Sum-rule bounds on the polarizability of BeF⁻

BeF⁻ has a bond of 1.42 Å, with z pointing from Be to F. Ĥ is the Coulomb Hamiltonian of 8 electrons (6 more are frozen) in 8 orbitals: 4σ² 1π⁴ 5σ² of Hartree–Fock (RHF) in aug-cc-pVDZ, and the 4 virtual combinations spanning their coupled response to an electric field along x. Its rounded integrals define a finite-basis problem, not the continuum one. Energies are in Eh, with totals counted from E(RHF) = −114.129 Eh. The Fock levels are 4σ −0.483 (96% on F), 1π −0.426 (95% on F), 5σ −0.037 (99% on Be), v₁ 0.129, v₂ 0.469, v₃ 0.573 and v₄ 0.638. Percentages are uncertified weights of orbitals on atoms and, below, of vectors in excitations i → a of the RHF determinant (only the largest are listed).

ψ is the lowest of 480 ¹A₁ states (in C₂v). An excited state n, at ω above it, has strength s = |⟨n|X|ψ⟩|², where X sums the electrons' coordinates. Bound α_xx = 2Σs/ω in atomic units, from the sums m_k = Σsωᵏ, which are expectation values in ψ, and a sharp floor under ω. Bounds are rounded outwards. Widths are taken from the printed bounds; other table entries, intermediate steps and diagnostics use unrounded values.

X takes ψ into 444 excited ¹B₁ states, as 86% 5σ → v₁ and 7.3% 5σ → v₄. The lowest (98% 5σ → v₁) has ω ≥ Δ = 0.065. Both ψ and Δ come from an untimed diagonalization, and are then verified. The sums are m₀ = 7.50738, m₁ = 1.00080, m₂ = 0.396849 and m₃ = 0.287277. Putting every ω at Δ gives Unsöld's α_xx ≤ 2m₀/Δ = 15.015/0.065 ≈ 231. The mean is a₁ = m₁/m₀ = 0.13331, so by convexity α_xx ≥ 15.015/0.13331 ≈ 112. With the variance b₁² = m₂/m₀ − a₁² ≈ 0.035090, the worst case is a 2×2 matrix with elements a₁, b₁ and a* that has one level at Δ. That needs a* = 0.065 + 0.035090/(0.13331 − 0.065) ≈ 0.5787, so α_xx ≤ 15.015/(0.13331 − 0.035090/0.5787) ≈ 207. From m₃ the true element is a₂ ≈ 0.7564, and 15.015/(0.13331 − 0.035090/0.7564) ≈ 172 is a lower bound again. In general the sums through m_2k fix k Lanczos steps, and α_xx = 2m₀/(a₁ − b₁²/(a₂ − b₂²/…)). As the derivatives of 1/ω alternate in sign, this is too low when cut off after a_k (Gauss), and too high when closed by the a* that puts a pole at Δ (Radau):
k | a_k | b_k | a* | α_xx ≥ | ≤ | width/middle
1 | 0.1333 | 0.1873 | 0.5787 | 112 | 207 | 60%
2 | 0.7564 | 0.4953 | 1.446 | 172 | 205 | 18%
3 | 1.730 | 0.6488 | 1.544 | 197.0 | 203.9 | 3.4%
4 | 2.556 | 0.9962 | 1.046 | 200.7 | 203.6 | 1.4%
5 | 2.076 | 1.611 | 2.585 | 201.7 | 203.5 | 0.89%
6 | 4.632 | 1.395 | 1.016 | 202.31 | 203.25 | 0.46%
7 | 5.348 | 2.589 | 1.612 | 202.39 | 202.95 | 0.28%
8 | 4.107 | 2.061 | 1.768 | 202.42 | 202.77 | 0.17%
9 | 8.205 | 2.954 | 1.420 | 202.43 | 202.56 | 0.064%

The 9 steps take 2 ms. At k = 2, Gauss puts the rounded strengths 6.971 at 0.081 and 0.537 at 0.808, and Radau 6.528 at 0.065, 0.956 at 0.561 and 0.023 at 1.709. The uncertified spectrum's main lines are 6.53 at 0.066 (98% 5σ → v₁) and 0.438 at 0.495 (64% 5σ → v₄). Radau's pole at Δ gives 98% of its bound, and the real level 98% of α_xx. The upper side has 5.8% of the unrounded slack. The oscillator strengths sum to 2m₁ = 2.00, against 8 active electrons.

For comparison, coupled Hartree–Fock with all electrons and all of aug-cc-pVDZ gives α_xx = 178 (uncertified). At a frequency ν < 0.065, 2/ω becomes 1/(ω − ν) + 1/(ω + ν). At k = 9, the ν² coefficient of α_xx lies in [46166, 46384], and α_xx(ν) in:
ν | k = 1 | k = 2 | k = 9
0.019 | [114, 226] | [182, 224] | [220.62, 220.85]
0.039 | [123, 322] | [223, 318] | [310.9, 312.2]
0.059 | [140, 1161] | [363, 1145] | [1037, 1096]